The order of the levels of a one-electron model of Sc²⁺

In the continuum in three dimensions, H = −½∇² + V(r) in atomic units, with V(r) = −(3 + 18/(1 + 2.7(e^(1.4r) − 1)))/r. The parameters are round model values. A level's label starts with its number of radial nodes plus ℓ + 1. In what order do the bound levels come, as 19 spin-½ particles fill them, and how short a proof does each step have?

Bounds are rounded outwards (lower ones down, upper ones up), and each staircase's heights away from the curve that it bounds, sometimes with an extra margin. Gaps between levels come from the printed numbers.

At a fixed energy ε, w = √r times the radial function obeys w″ = Qw in the variable ln r, with Q = (ℓ + ½)² + 2r²(V − ε). By Sturm's theorem its zeros count the sector's levels below ε, and raising Q can only remove zeros. So a staircase above Q can prove that one level is below ε, and a staircase below Q that the next is above. The table lists consecutive levels from a validated integration, with the running number of states. It then gives the gap to the next level, between the middles of their intervals and relative to the lower one's binding energy, a separating ε, and the fewest steps found for the two staircases, with at most 60 each and round radii.

level | E between | states | gap | ε | steps
1s | −164.4 and −164.3 | 2 | 88% | −63 | 5 + 4
2s | −19.05 and −19.04 | 4 | 14% | −17.1 | 57 + 53
2p | −16.29 and −16.28 | 10 | 81% | −7 | 5 + 8
3s | −3.085 and −3.084 | 12 | 25% | −2.6 | 46 + 39
3p | −2.321 and −2.320 | 18 | 53% | −1.5 | 12 + 5
3d | −1.095 and −1.094 | 28 | 23% | −1 | 25 + 31
4s | −0.8404 and −0.8403 | 30 | 21% | −0.75 | 47 + 26
4p | −0.6668 and −0.6667 | 36 | 36% | −0.5 | 11 + 8
4d | −0.4253 and −0.4252 | 46 | – | – | –
In this model the 19 particles leave nine places free in 3d.

Three of these pairs of staircases are written out below. On a step of height ±k², let a be k times its length in ln r. Then y = w′/w becomes k(y + k tanh a)/(k + y tanh a) for +k², and k(y − k tan a)/(k + y tan a) for −k². A finite first step starts w at y = k, and the last step adds a zero if it's entered with y < −k. A wall is an infinitely high step, which starts w at zero or ends the count. Each row gives the radius where a step ends, its height (proved in interval arithmetic), a, the new y and the zeros so far. The proof itself uses unrounded a and y.

For 2p < −7, Q = 2.25 − 6r + 14r² − 360r/(27e^(1.4r) − 17), and a staircase above Q must give at least one zero:
r | height | a | y | zeros
0.093 | 2.26 | – | 1.503 | 0
0.175 | −0.62 | 0.4978 | 0.5278 | 0
0.51 | −1.97 | 1.501 | −3.067 | 0
0.98 | 5.88 | 1.584 | 5.155 | 1
∞ | wall | – | – | 1

For 3s > −7, Q = 0.25 − 6r + 14r² − 360r/(27e^(1.4r) − 17), and a staircase below Q must give at most two zeros:
r | height | a | y | zeros
0.0041 | 0.08 | – | 0.2828 | 0
0.0115 | −0.22 | 0.4838 | 0.02765 | 0
0.0235 | −0.66 | 0.5806 | −0.4943 | 0
0.044 | −1.34 | 0.7260 | −2.451 | 0
0.15 | −3.65 | 2.343 | −0.2114 | 1
0.67 | −4.81 | 3.282 | −0.5295 | 2
0.98 | −2.13 | 0.5550 | −1.851 | 2
∞ | 3.87 | – | k ≈ 1.967 | 2

For 3p < −1.5, Q = 2.25 − 6r + 3r² − 36r/(2.7e^(1.4r) − 1.7), and a staircase above Q must give at least two zeros:
r | height | a | y | zeros
0.053 | 2.26 | – | 1.503 | 0
0.092 | 0.37 | 0.3355 | 0.9448 | 0
0.13 | −0.69 | 0.2872 | 0.5236 | 0
0.175 | −1.52 | 0.3665 | 0.04332 | 0
0.235 | −2.3 | 0.4471 | −0.6746 | 0
0.45 | −3.11 | 1.146 | −29.48 | 0
1 | −4.64 | 1.720 | −0.1647 | 1
1.3 | −3.6 | 0.4978 | −1.255 | 1
1.65 | −1.81 | 0.3207 | −2.466 | 1
2.2 | 2.19 | 0.4257 | −5.664 | 1
3.7 | 20.85 | 2.374 | 5.369 | 2
∞ | wall | – | – | 2

For 3d > −1.5, Q = 6.25 − 6r + 3r² − 360r/(27e^(1.4r) − 17), and a staircase below Q must give no zeros:
r | height | a | y | zeros
0.22 | 1.06 | – | 1.030 | 0
0.37 | −0.27 | 0.2701 | 0.5719 | 0
1.35 | −1.07 | 1.339 | −1.140 | 0
2.1 | 0.61 | 0.3451 | −1.708 | 0
∞ | 5.34 | – | k ≈ 2.311 | 0

For 4p < −0.5, Q = 2.25 − 6r + r² − 360r/(27e^(1.4r) − 17), and a staircase above Q must give at least three zeros:
r | height | a | y | zeros
0.06 | 2.26 | – | 1.503 | 0
0.105 | 0.15 | 0.2167 | 0.8674 | 0
0.155 | −1.01 | 0.3914 | 0.3338 | 0
0.22 | −2.02 | 0.4977 | −0.3889 | 0
0.6 | −3.03 | 1.746 | 4.170 | 1
0.92 | −5.73 | 1.023 | 0.06348 | 1
3.7 | −6.51 | 3.551 | −1.032 | 2
4.6 | −4.28 | 0.4504 | −2.679 | 2
5.9 | 1.64 | 0.3187 | −6.437 | 2
9 | 29.25 | 2.284 | 6.877 | 3
∞ | wall | – | – | 3

For 4d > −0.5, Q = 6.25 − 6r + r² − 360r/(27e^(1.4r) − 17), and a staircase below Q must give at most one zero:
r | height | a | y | zeros
0.22 | 0.96 | – | 0.9798 | 0
0.37 | −0.54 | 0.3820 | 0.4458 | 0
0.54 | −1.5 | 0.4630 | −0.1402 | 0
0.83 | −2.36 | 0.6604 | −1.435 | 0
4 | −3.53 | 2.955 | −0.9435 | 1
5 | −1.95 | 0.3116 | −1.781 | 1
6.4 | 1.18 | 0.2682 | −2.622 | 1
∞ | 8.79 | – | k ≈ 2.965 | 1